Weighted clusters for the spin-1/2 ring-exchange model on the triangle-decorated hexagonal close-packed lattice, J = (1, 1, 1, 1), K = 0.05

Spins 1/2 sit on the infinite hexagonal close-packed lattice with an extra site joined to both ends of every bond. Its 3D cell has 14 sites (A1, A2, B1 to B6, C1 to C6), and A1(1,0,0) is A1 shifted by (1,0,0) cells. Each cell's 36 bonds form four symmetry classes:
class 1, J₁ = 1: A1–A1(1,0,0), A1–A1(0,1,0), A1–A1(1,1,0), A2–A2(1,0,0), A2–A2(0,1,0), A2–A2(1,1,0) (original bonds, making sheets)
class 2, J₂ = 1: A1–B1, A1–B1(1,1,0), A1–B5, A1–B5(1,0,0), A1–B6, A1–B6(0,−1,0), A2–B2, A2–B2(0,−1,0), A2–B3, A2–B3(−1,0,0), A2–B4, A2–B4(−1,−1,0) (making sheets)
class 3, J₃ = 1: A1–A2, A1–A2(−1,0,0), A1–A2(0,1,0), A1–A2(0,0,−1), A1–A2(−1,0,−1), A1–A2(0,1,−1) (original bonds, making a connected net)
class 4, J₄ = 1: A1–C1(−1,0,−1), A1–C2, A1–C3(0,1,−1), A1–C4(0,0,−1), A1–C5(−1,0,0), A1–C6, A2–C1, A2–C2(0,−1,0), A2–C3, A2–C4, A2–C5, A2–C6 (making a connected net)
H = Σ J Sᵢ·Sⱼ + K Σ R counts each bond once, with K = 0.05 and ħ = 1. Each cell has a term R on the rings A1–A1(0,1,0)–A2(−1,1,−1)–A2(−1,0,−1), A1–A1(0,1,0)–A2(−1,1,0)–A2(−1,0,0), A1–A1(1,0,0)–A2(1,1,−1)–A2(0,1,−1), A1–A1(1,0,0)–A2(1,1,0)–A2(0,1,0), A1–A1(1,1,0)–A2(1,1,−1)–A2(0,0,−1) and A1–A1(1,1,0)–A2(1,1,0)–A2. It is the cyclic permutation of the four spins plus its inverse. Bound the ground-state energy per site, e.

Bounds are rounded outwards (lower ones down, upper ones up). Unless stated otherwise, gaps and percentages come from the printed numbers.

Let c₁, c₂, c₃, c₄ be the means of ⟨S·S⟩ over each class and r that of ⟨R⟩ over the rings. Then e = (3/7)c₁ + (6/7)c₂ + (3/7)c₃ + (6/7)c₄ + (3/140)r. One bond has S·S = −3/4, 1/4 at total spin 0, 1, with levels −0.75, 0.25. R lies between −2 and 2. Term by term, e ≥ −(18/7) × 0.75 − (3/7) × 0.1 > −1.9715.

Any state bounds e from above. These repeat a unit along the given cell vectors, perhaps with commuting or disjoint gates on top, so that interval arithmetic can evaluate them on the infinite lattice.
optimized unit | repeated by | e ≤
28 unentangled spins | (1,2,0) (1,0,0) (0,0,1) | −0.3004
one 16-site and twelve 1-site clusters | (1,2,0) (1,0,0) (0,0,1) | −0.3244
one 14-site cluster joined by two 4-site gates | (1,0,0) (0,1,0) (0,0,1) | −0.3414

For Anderson's cluster bound, spread one cell's total couplings, 6 for c₁, 12 for c₂, 6 for c₃, 12 for c₄ and 0.3 for r, over the matching terms in a cluster, to make an operator W. Averaged over its symmetry copies, ⟨W⟩ = 14e in the ground state, so e ≥ λ/14 for its lowest eigenvalue λ. The weights can be tuned, and other terms added with weights that cancel over equivalent places, since neither changes that average. These are four of 18 clusters tried with tuned weights, each the best trade-off of bound and simplicity in its size range, except II, picked as a weaker contrast:
I, a triangle with ten of its 40 neighbours: A1, B5, A1(−1,0,0), A1(−1,−1,0), B1, B6(−1,−1,0), A2(−1,0,0), A2(−1,0,−1), C5(−1,0,0), C1(−1,0,−1), A1(0,1,0), A2(−1,1,0), A2(−1,1,−1)
II, C1 with its two neighbours and ten further sites: C1, A2, A1(1,0,1), A1(0,0,1), A2(1,0,0), A1(0,−1,1), A2(1,1,0), B2(1,0,0), B6(0,−1,1), A2(0,1,0), A2(0,−1,0), A1(1,1,1), A1(1,−1,1)
III, a triangle with eleven of its 40 neighbours: A1, B5, A1(−1,0,0), A1(−1,−1,0), B1, B6(−1,−1,0), A2(−1,0,0), A2(−1,0,−1), C5(−1,0,0), C1(−1,0,−1), A1(0,1,0), A2(−1,1,0), A2(−1,1,−1), A1(−1,1,0)
IV, B1 with its two neighbours and 13 further sites: B1, A1, A1(−1,−1,0), A1(0,−1,0), A2(−1,0,0), A2(−1,0,−1), A2, A2(0,0,−1), A2(−1,−1,0), A2(−1,−1,−1), A1(1,0,0), A1(−1,−2,0), C5(−1,0,0), C1(−1,0,−1), C2(−1,−1,0), C3(−1,0,−1)

The table has certified lower bounds on e, with the number of free weights in brackets. The gap is from a row's best bound to the best trial state's energy, relative to 0.3468, that state's depth below the infinite-temperature energy 3/560.
cluster | sites | bonds by class | equal weights | tuned weights | added pair terms | gap | seconds
I | 13 | 7+6+10+4 | −0.7913 | −0.5484 (15) | −0.5456 (27) | 59% | 5
II | 13 | 14+4+11+2 | −0.9648 | −0.6582 (7) | −0.6582 (9) | 91% | 1
III | 14 | 9+6+12+4 | −0.8070 | −0.5484 (18) | −0.5456 (32) | 59% | 9
IV | 16 | 13+2+16+8 | −0.8288 | −0.5839 (10) | −0.5832 (16) | 70% | 34
On I, tuned weights close 54% of the gap from −0.7913 and added pair terms 0.62%. The 14 sites of III beat the 16 of IV by 0.0376.

Number the sites of IV from 1 to 16. Each row's terms share its weight evenly.
for | terms | equal weight | mean in a ground state of that W | tuned weight
c₁ | 2–3 | 6/13 | 0.235 | 6.075
c₁ | 2–4, 3–4 | 12/13 | −0.035 | 0.127
c₁ | 2–11, 3–12 | 12/13 | −0.009 | 0
c₁ | 4–11, 4–12 | 12/13 | −0.288 | 0
c₁ | 5–7, 5–9, 6–8, 6–10 | 24/13 | −0.033 | −0.018
c₁ | 7–9, 8–10 | 12/13 | −0.521 | −0.184
c₂ | 1–2, 1–3 | 12 | −0.489 | 12
c₃ | 2–5, 2–6, 3–5, 3–6 | 1.5 | 0.136 | 6.246
c₃ | 2–7, 2–8, 3–9, 3–10 | 1.5 | −0.025 | −0.201
c₃ | 4–7, 4–8, 4–9, 4–10 | 1.5 | −0.098 | −0.045
c₃ | 7–11, 8–11, 9–12, 10–12 | 1.5 | −0.254 | 0
c₄ | 2–13, 2–14, 3–15, 3–16 | 6 | −0.275 | 8.541
c₄ | 5–13, 5–15, 6–14, 6–16 | 6 | −0.490 | 3.459
r | 3–2–7–9, 3–2–8–10 | 0.1 | −0.628 | 0.218
r | 3–4–7–5, 3–4–8–6, 4–2–5–9, 4–2–6–10 | 0.2 | 0.139 | 0.082
Equal weights let c₁ be −0.521 on 7–9 but 0.235 on the equivalent 2–3. Tuning gives these two terms the weights −0.092 and 6.1, and both means become −0.034 in a mixture of the tuned W's lowest states. For total Sᶻ = 0, 1, 2, 3, 4, W's lowest levels are −8.1742, −8.1742, −8.1742, −8.1740, −8.1740, and no other sector goes below the least of them. With these rounded weights, interval Cholesky factorization proves W ≥ −8.1742, so e ≥ −0.5839.

That optimum still tells apart operators that the lattice makes equivalent. Added terms equalize the sets (a), (b) and (c) in turn, each the best of up to four tried, using three of the six further free weights.
set | added terms | mean just before its turn | weight
(a) | S·S on 2–9, 2–10, 3–7, 3–8 | −0.078 | 0.169
(a) | S·S on 4–5, 4–6 | −0.131 | −0.169
(b) | S·S on 4–13, 4–14, 4–15, 4–16 | 0.098 | −0.218
(b) | S·S on 7–15, 8–16, 9–13, 10–14 | 0.133 | 0.218
(c) | S·S on 5–8, 5–10, 6–7, 6–9 | −0.004 | −0.031
(c) | S·S on 7–10, 8–9 | 0.118 | 0.031
The 15 earlier weights are now 6.215, −0.087, 0, 0, −0.005, −0.123, 12, 6.15, 0.009, −0.159, 0, 8.575, 3.425, 0.145, 0.155. With this rounding, W ≥ −8.1664, so e ≥ −0.5834, a gain of 0.0005. With unrounded weights, the three steps bring 25%, 45% and 30% of the gain. The table's −0.5832 comes from a separate certificate, with all 16 free weights tuned to seven decimals.

The best lower bound is the table's entry for I with added pair terms, whose certificate isn't printed. So −0.5456 ≤ e ≤ −0.3414, which is 0.0410 to 0.2452 below the unentangled state's −0.3004.
uncertified mean | optimum of cluster I | best trial state | difference × coefficient in e
c₁ | −0.0381 | 0.1200 | 0.0678
c₂ | −0.2891 | −0.2670 | 0.0189
c₃ | −0.0627 | −0.0250 | 0.0162
c₄ | −0.2837 | −0.1903 | 0.0801
r | −0.5326 | 0.4579 | 0.0212
The last column adds up to 0.2042, which is cluster I's gap.

Retuning cluster I, without added terms, at other values of K gives these bounds, beside some of its uncertified means:
K | e ≥ | r
−0.55 | −0.8832 | 1.77
−0.35 | −0.7368 | 1.63
−0.15 | −0.6081 | 1.31
0.25 | −0.6196 | −1.00
0.45 | −0.7142 | −1.18
0.85 | −0.9332 | −1.36
Used as a trial state at another K, the original ground state has energy e + ((3/7)r)(K − 0.05), which can't be below that row's bound. Since e ≤ −0.3414, K = 0.85 gives r ≥ (−0.9332 + 0.3414)/(12/35) ≥ −1.727.